Proving the ground-state spin of a ring of 7 sites with bonds to first and second neighbours as a site energy varies

The seven sites have one orbital each, and the 14 bonds are 1–2–…–7, 1–3, 1–6, 1–7, 2–4, 2–7, 3–5, 4–6 and 5–7. The Hamiltonian is H = −t Σ hᵢⱼ + U Σ nᵢ↑nᵢ↓, where hᵢⱼ = Σσ (c†ᵢσ cⱼσ + h.c.) hops along a bond. Here t = 1 and U = 12, so energies are in units of t.

Let H(λ) be this Hamiltonian with the energy of sites 1, 2 and 3 raised by λ. E(S) is the finite model's lowest energy with four electrons and total spin S. Which spin is lowest at each point of 1.5 ≤ λ ≤ 4?

Lower bounds are rounded down, intervals where the spin is proved are rounded inwards, and those that contain a crossing outwards. Percentages come from the printed intervals.

Values on a grid prove nothing in between, but each E is a minimum of functions linear in λ, and so is concave. It therefore lies above the chord through any two lower bounds, between their points, and below the straight line ⟨H(λ)⟩ of any one trial state, whose slope is that state's occupation of the shifted sites. The lower bounds below come from verified Cholesky factorizations (the numbers of multiplets are 196 for S = 0 and 210 for S = 1; 0.3 s in all), and the lines from the lowest state at each point, rounded upwards.

λ | E(0) ≥ | line above E(0) | E(1) ≥ | line above E(1) | other spins ≥
1.5 | −5.0003 | −6.9106 + 1.2737λ | −5.0464 | −7.0083 + 1.3081λ | −3.2236
2 | −4.3787 | −6.81 + 1.2158λ | −4.4237 | −6.7891 + 1.1828λ | −2.7357
2.3 | −4.0628 | −6.039 + 0.8593λ | −4.0803 | −6.6243 + 1.1062λ | −2.4758
2.37 | −4.0034 | −5.9883 + 0.8376λ | −4.0036 | −6.5815 + 1.0878λ | −2.4189
2.5 | −3.8971 | −5.8941 + 0.7989λ | −3.8644 | −6.4968 + 1.053λ | −2.3171
4 | −2.9717 | −4.8361 + 0.4662λ | −2.6226 | −5.0014 + 0.5948λ | −1.4888

The lines above E(0) from λ = 2.5 and 4 meet at λ ≈ 3.18004, at a height of −3.3536. The nearest rival chord, under E(1), is at −3.3014 there and clears both ends too, so S = 0 on that whole interval. Between λ = 2.5 and 2.37, the chord under E(1) minus the line −5.8941 + 0.7989λ above E(0) goes from 0.03245 to −0.002893, which gives S = 0 from 2.5 down to 2.381. The points were chosen one at a time, each near the middle of a long stretch that was still open. Using every interval's chords and the lines from its two ends, they decide this much:

point added | proved | share of the range left open
1.5 and 4 | S = 1 on (1.5, 1.59); S = 0 on (3.31, 4) | 69%
2.5 | S = 1 on (1.5, 1.72); S = 0 on (2.42, 4) | 28%
2 | S = 1 on (1.5, 2.2); S = 0 on (2.4, 4) | 8.0%
2.3 | S = 1 on (1.5, 2.362); S = 0 on (2.381, 4) | 0.76%
2.37 | S = 1 on (1.5, 2.37); S = 0 on (2.372, 4) | 0.080%

The triplet and the singlet cross somewhere in 2.370 ≤ λ ≤ 2.372. At λ = 2.37 their lines' slopes are 1.0878 and 0.8376, so raising λ favours the singlet.